Certifying the spin gap of the anion of 1,4-dioxin in the Pariser–Parr–Pople model

The neutral parent is C₄H₄O₂, with the SMILES C1=COC=CO1. Its six heavy atoms, numbered in that order, have one π orbital each, and the six bonds are 1–2–3–4–5–6 and 1–6. The Hamiltonian is H = −t Σ hᵢⱼ + Σ εᵢnᵢ + U Σ nᵢ↑nᵢ↓ + Σ Vᵢⱼ(nᵢ − zᵢ)(nⱼ − zⱼ), where hᵢⱼ = Σσ (c†ᵢσ cⱼσ + h.c.) hops along a bond. Here t = 2.4 eV and U = 11.26 eV. The site energy εᵢ is −12 eV on oxygens 3 and 6, and 0 elsewhere. The core charge zᵢ is 2 on atoms 3 and 6, and 1 elsewhere. The geometry is idealized as flat, with bonds of 1.4 Å and regular rings. The last sum has each pair of atoms once. At r Å apart, Vᵢⱼ is Ohno's form U/√(1 + (Ur/14.4)²) rounded to 0.01 eV, which at the shortest distances gives 7.59 eV at 1.40 Å, 5.25 eV at 2.425 Å and 4.68 eV at 2.80 Å.

For nine π electrons in this finite lattice model, E(S) is the lowest energy with total spin S. Which spin lies lowest, and by how much?

Bounds are rounded outwards (lower ones down, upper ones up). Gaps and percentages come from the rounded numbers.

The Hückel levels are −13.079, −12.760, −2.400, −1.321, 2.400 and 3.160 eV, so nine free electrons leave an open shell, with one in the orbital at 2.400 eV. Atom by atom, the frontier orbital is (0.50, −0.50, 0, 0.50, −0.50, 0) at 2.400 eV.

S | multiplets | free electrons | E(S) ≤ (numerical eigenvector)
1/2 | 70 | −56.72 | −23.138
3/2 | 20 | −52.24 | −21.116

The trial states suggest Δ = E(3/2) − E(1/2) ≈ 2.022 eV, but a positive lower bound on Δ needs a lower bound on E(3/2) above −23.138 eV. We minimize ⟨H⟩ over moments for which ⟨A†B⟩ is a positive semidefinite matrix, and verify the dual solution in interval arithmetic. The sector enters as ⟨A†Z⟩ = 0 for Z = Σnᵢ − 9 and the total Sᶻ − S and S⁺, which annihilate a multiplet's top state. Operators that lead to an impossible sector are set to annihilate the state. Moments are averaged over the four permutations of the atoms that preserve H. Rung 0 draws A and B from 1, cᵢσ, nᵢ, nᵢ↑nᵢ↓, cᵢ↑cᵢ↓ and the spins Sᵢ, and each later rung adds a family, all together with adjoints, spin-rotated images and i ↔ j.

rung | added | moments | seconds | E(1/2) ≥ | E(3/2) ≥ | Δ ≥ | Δ ≤
0 | – | 72 and 72 | 0.3 | −25.940 | −22.545 | 0.593 | 4.824
1 | nᵢ↓cᵢ↑ on the 6 atoms | 100 and 100 | 0.3 | −25.331 | −22.545 | 0.593 | 4.215
2 | c†c and cc on all 15 pairs (the D, Q and G conditions) | 340 and 340 | 4.2 | −23.145 | −21.117 | 2.021 | 2.029

Rung 0 is the first to prove Δ > 0, and the last bracket is 0.40% as wide as the expected gap. So the ground state is a doublet, and these bounds put every other spin at least 2.021 eV higher. Here the sectors are small enough for verified Cholesky factorizations of H − E. With the numerical eigenvectors they give −23.1390 ≤ E(1/2) ≤ −23.1389 eV and −21.1169 ≤ E(3/2) ≤ −21.1168 eV, so 2.0220 ≤ Δ ≤ 2.0222 eV. The differences of each rung's two lower bounds, 2.786 and 2.028 eV from rung 1 on, are only estimates. At rung 2, a rotation-invariant mixture with only ⟨S²⟩ ≥ 15/4 has 153 moments and gives E(3/2) ≥ −21.117 eV, with no loss at these digits. Keeping Sᶻ = 3/2 but dropping the condition on S⁺ gives −21.117 eV, with no loss at these digits.

Some uncertified moments at rung 2, beside the symmetry-averaged trial states', are:

moment | S = 1/2, optimum | S = 1/2, trial | S = 3/2, optimum | S = 3/2, trial
⟨Sᶻ₁⟩ | 0.132 | 0.132 | 0.301 | 0.301
⟨Sᶻ₃⟩ | −0.013 | −0.013 | 0.148 | 0.148
⟨h₁₂⟩ | 1.251 | 1.253 | 0.618 | 0.618
⟨h₁₆⟩ | 0.535 | 0.535 | 0.609 | 0.609
electrons per orbital at −12.760 | 1.907 | 1.907 | 1.951 | 1.951
electrons per orbital at −2.400 | 1.976 | 1.977 | 1.992 | 1.992
electrons per orbital at −1.321 | 1.943 | 1.944 | 1.154 | 1.154
electrons per orbital at 2.400 | 1.019 | 1.019 | 1.008 | 1.008
electrons per orbital at 3.160 | 0.163 | 0.160 | 1.041 | 1.041